Weighted clusters for the spin-1/2 Heisenberg model on the J₁–J₂–J₃ square lattice, J = (1, 1, −0.2)

Spins 1/2 sit on the infinite J₁–J₂–J₃ square lattice. Its 2D cell has one site (A), and A(1,0) is A shifted by (1,0) cells. Each cell's six bonds form three symmetry classes:
class 1, J₁ = 1: A–A(1,0), A–A(0,1) (first neighbours, making a connected net)
class 2, J₂ = 1: A–A(1,1), A–A(1,−1) (second neighbours, making separate nets)
class 3, J₃ = −0.2: A–A(2,0), A–A(0,2) (third neighbours, making separate nets)
H = Σ J Sᵢ·Sⱼ counts each bond once, with ħ = 1. Bound the ground-state energy per site, e.

Bounds are rounded outwards (lower ones down, upper ones up), and a tiny safety margin can shift even round values. Unless stated otherwise, gaps and percentages come from the printed numbers.

Let c₁, c₂, c₃ be the means of ⟨S·S⟩ over each class. Then e = 2c₁ + 2c₂ − 0.4 c₃. Adding angular momenta shows −c₃ ≥ −1/4 on a bond and 4c₁ + 4c₂ + 2c₃ ≥ −3/2 on a 5-site simplex (A, A(1,0), A(−1,0), A(0,1), A(0,−1)). Multiplying by 1.4 and 0.5 and summing gives e ≥ −1.1000.

Any state bounds e from above. These repeat a unit along the given cell vectors, perhaps with commuting or disjoint gates on top, so that interval arithmetic can evaluate them on the infinite lattice.
optimized unit | repeated by | e ≤
two unentangled spins | (1,0) (0,2) | −0.6 + 10⁻⁶
two spins with 12 commuting gates exp(−iθSᶻSᶻ), one a bond, in local axes | (1,0) (0,2) | −0.7428
one 16-site cluster | (3,2) (2,−4) | −0.7024
one 16-site cluster joined by three 4-site gates | (3,2) (2,−4) | −0.7374

For Anderson's cluster bound, spread one cell's total couplings, 2 for c₁, 2 for c₂ and −0.4 for c₃, over the matching terms in a cluster, to make an operator W. Averaged over its symmetry copies, ⟨W⟩ = e in the ground state, so e ≥ λ for its lowest eigenvalue λ. The weights can be tuned, and other terms added with weights that cancel over equivalent places, since neither changes that average. These are six of 50 clusters tried with tuned weights, each the best trade-off of bound and simplicity in its size range, except V, picked as a weaker contrast:
I, a triangle with three of its 18 neighbours: A, A(1,0), A(0,−1), A(1,−1), A(1,1), A(−1,−1)
II, a tetrahedron with four of its 20 neighbours: A, A(1,0), A(−1,0), A(0,−1), A(1,−1), A(−1,−1), A(1,1), A(−1,1)
III, a triangle with eight of its 20 neighbours: A, A(1,0), A(−1,0), A(0,1), A(0,−1), A(3,0), A(−3,0), A(1,1), A(1,−1), A(−1,1), A(−1,−1)
IV, a triangle with ten of its 20 neighbours: A, A(1,0), A(−1,0), A(0,1), A(0,−1), A(1,1), A(1,−1), A(−1,1), A(−1,−1), A(1,2), A(1,−2), A(−1,2), A(−1,−2)
V, A with its twelve neighbours: A, A(1,0), A(−1,0), A(0,1), A(0,−1), A(1,1), A(1,−1), A(−1,1), A(−1,−1), A(2,0), A(−2,0), A(0,2), A(0,−2)
VI, a triangle with twelve of its 20 neighbours: A, A(1,0), A(−1,0), A(0,1), A(0,−1), A(0,2), A(0,−2), A(1,1), A(1,−1), A(−1,1), A(−1,−1), A(1,2), A(1,−2), A(−1,2), A(−1,−2)

The table has certified lower bounds on e, with the number of free weights in brackets. The gap is from a row's best bound to the best trial state's energy, relative to that energy's magnitude, 0.7428.
cluster | sites | bonds by class | equal weights | tuned weights | added pair terms | added four-site terms | gap | seconds
I | 6 | 6+4+2 | −1.1341 | −0.9924 (4) | none free | −0.9902 (5) | 33% | <0.1
II | 8 | 9+6+5 | −1.0774 | −0.8975 (9) | −0.8925 (11) | −0.8721 (73) | 17% | 0.2
III | 11 | 12+8+8 | −0.9686 | −0.8745 (8) | −0.8733 (10) | −0.8684 (70) | 17% | 3
IV | 13 | 16+12+12 | −1.0753 | −0.8564 (11) | −0.8488 (15) | not run | 14% | 1
V | 13 | 16+16+10 | −0.9662 | −0.8709 (6) | −0.8609 (8) | −0.8508 (85) | 15% | 7
VI | 15 | 22+16+14 | −0.9516 | −0.8418 (15) | −0.8311 (23) | not run | 12% | 12
On VI, tuned weights close 53% of the gap from −0.9516 and added pair terms 5.1%.

Number the sites of VI from 1 to 15. Each row's terms share its weight evenly.
for | terms | equal weight | mean in a ground state of that W | tuned weight
c₁ | 1–2, 1–3 | 2/11 | 0.183 | 0.27
c₁ | 1–4, 1–5 | 2/11 | −0.170 | 0.37
c₁ | 2–8, 2–9, 3–10, 3–11 | 4/11 | −0.260 | 0.25
c₁ | 4–6, 5–7 | 2/11 | −0.138 | 0.25
c₁ | 4–8, 4–10, 5–9, 5–11 | 4/11 | 0.160 | 0.6
c₁ | 6–12, 6–14, 7–13, 7–15 | 4/11 | 0.128 | 0.13
c₁ | 8–12, 9–13, 10–14, 11–15 | 4/11 | −0.234 | 0.13
c₂ | 1–8, 1–9, 1–10, 1–11 | 0.5 | −0.346 | 0.37
c₂ | 2–4, 2–5, 3–4, 3–5 | 0.5 | −0.331 | 0.74
c₂ | 4–12, 4–14, 5–13, 5–15 | 0.5 | −0.387 | 0.86
c₂ | 6–8, 6–10, 7–9, 7–11 | 0.5 | −0.468 | 0.03
c₃ | 1–6, 1–7 | −2/35 | 0.219 | −0.11
c₃ | 2–3 | −1/35 | 0.232 | 0.06
c₃ | 2–12, 2–13, 3–14, 3–15 | −4/35 | 0.232 | 0.11
c₃ | 4–5 | −1/35 | 0.188 | −0.58
c₃ | 8–9, 10–11 | −2/35 | 0.189 | 0.08
c₃ | 8–10, 9–11 | −2/35 | 0.228 | −0.1
c₃ | 12–14, 13–15 | −2/35 | 0.237 | 0.14
Equal weights let c₁ be −0.260 on 2–8 but 0.183 on the equivalent 1–2. Tuning gives these two terms the weights 0.063 and 0.14, and both means become −0.031 in a mixture of the tuned W's lowest states. For total Sᶻ = 1/2, 3/2, 5/2, 7/2, 9/2, W's lowest levels are −0.8419, −0.8419, −0.8419, −0.8407, −0.8326, and no other sector goes below the least of them. With these rounded weights, interval Cholesky factorization proves W ≥ −0.8419, so e ≥ −0.8419. The table's −0.8418 comes from a separate certificate, with the weights tuned to seven decimals.

That optimum still tells apart operators that the lattice makes equivalent. Added terms equalize the sets (a), (b) and (c) in turn, each the best of up to four tried, using six of the eight further free weights.
set | added terms | mean just before its turn | weight
(a) | S·S on 1–12, 1–13, 1–14, 1–15 | 0.024 | −0.038
(a) | S·S on 2–6, 2–7, 3–6, 3–7 | 0.035 | −0.109
(a) | S·S on 2–10, 2–11, 3–8, 3–9 | 0.041 | 0.142
(a) | S·S on 4–9, 4–11, 5–8, 5–10 | −0.001 | −0.039
(a) | S·S on 8–14, 9–15, 10–12, 11–13 | 0.050 | 0.044
(b) | S·S on 4–13, 4–15, 5–12, 5–14 | −0.229 | 0.185
(b) | S·S on 6–9, 6–11, 7–8, 7–10 | −0.260 | −0.185
(c) | S·S on 4–7, 5–6 | −0.037 | −0.016
(c) | S·S on 8–13, 9–12, 10–15, 11–14 | −0.011 | 0.016
The 18 earlier weights are now 0.439, 0.461, 0.161, 0.154, 0.579, 0.142, 0.064, 0.75, 0.67, 0.632, −0.052, −0.687, 0.135, 0.048, −0.17, 0.011, 0.12, 0.143. With this rounding, W ≥ −0.8316, so e ≥ −0.8316, a gain of 0.0103. With unrounded weights, the three steps bring 80%, 18% and 2% of the gain. The table's −0.8311 comes from a separate certificate, with all 23 free weights tuned to seven decimals.

The best lower bound is the table's entry for VI with added pair terms, whose certificate isn't printed. So −0.8311 ≤ e ≤ −0.7428, which is 0.1428 to 0.2311 below the unentangled state's −0.6. Diagonalizing 18 sites with periods (4,−2) (1,4) gives an uncertified −0.8302.
uncertified mean | optimum of cluster VI | best trial state | difference × coefficient in e
c₁ | −0.0311 | −0.0193 | 0.0236
c₂ | −0.3402 | −0.3077 | 0.0650
c₃ | 0.2209 | 0.2218 | −0.0004
The last column adds up to 0.0882, which differs from cluster VI's gap of 0.0883 owing to rounding.

Retuning cluster IV, without added terms, at other values of J₂ gives these bounds, beside its uncertified means:
J₂ | e ≥ | c₁ | c₂ | c₃
0.25 | −0.6982 | −0.36 | 0.20 | 0.22
0.5 | −0.6083 | −0.33 | 0.13 | 0.19
0.75 | −0.6918 | −0.07 | −0.31 | 0.22
1.25 | −1.0280 | −0.04 | −0.35 | 0.23
1.5 | −1.2021 | −0.03 | −0.35 | 0.22
2 | −1.5538 | −0.03 | −0.35 | 0.22
Used as a trial state at another J₂, the original ground state has energy e + (2c₂)(J₂ − 1), which can't be below that row's bound. Since e ≤ −0.7428, J₂ = 2 gives c₂ ≥ (−1.5538 + 0.7428)/2 ≥ −0.406 and J₂ = 0.5 gives c₂ ≤ (−0.6083 + 0.7428)/(−1) ≤ −0.134.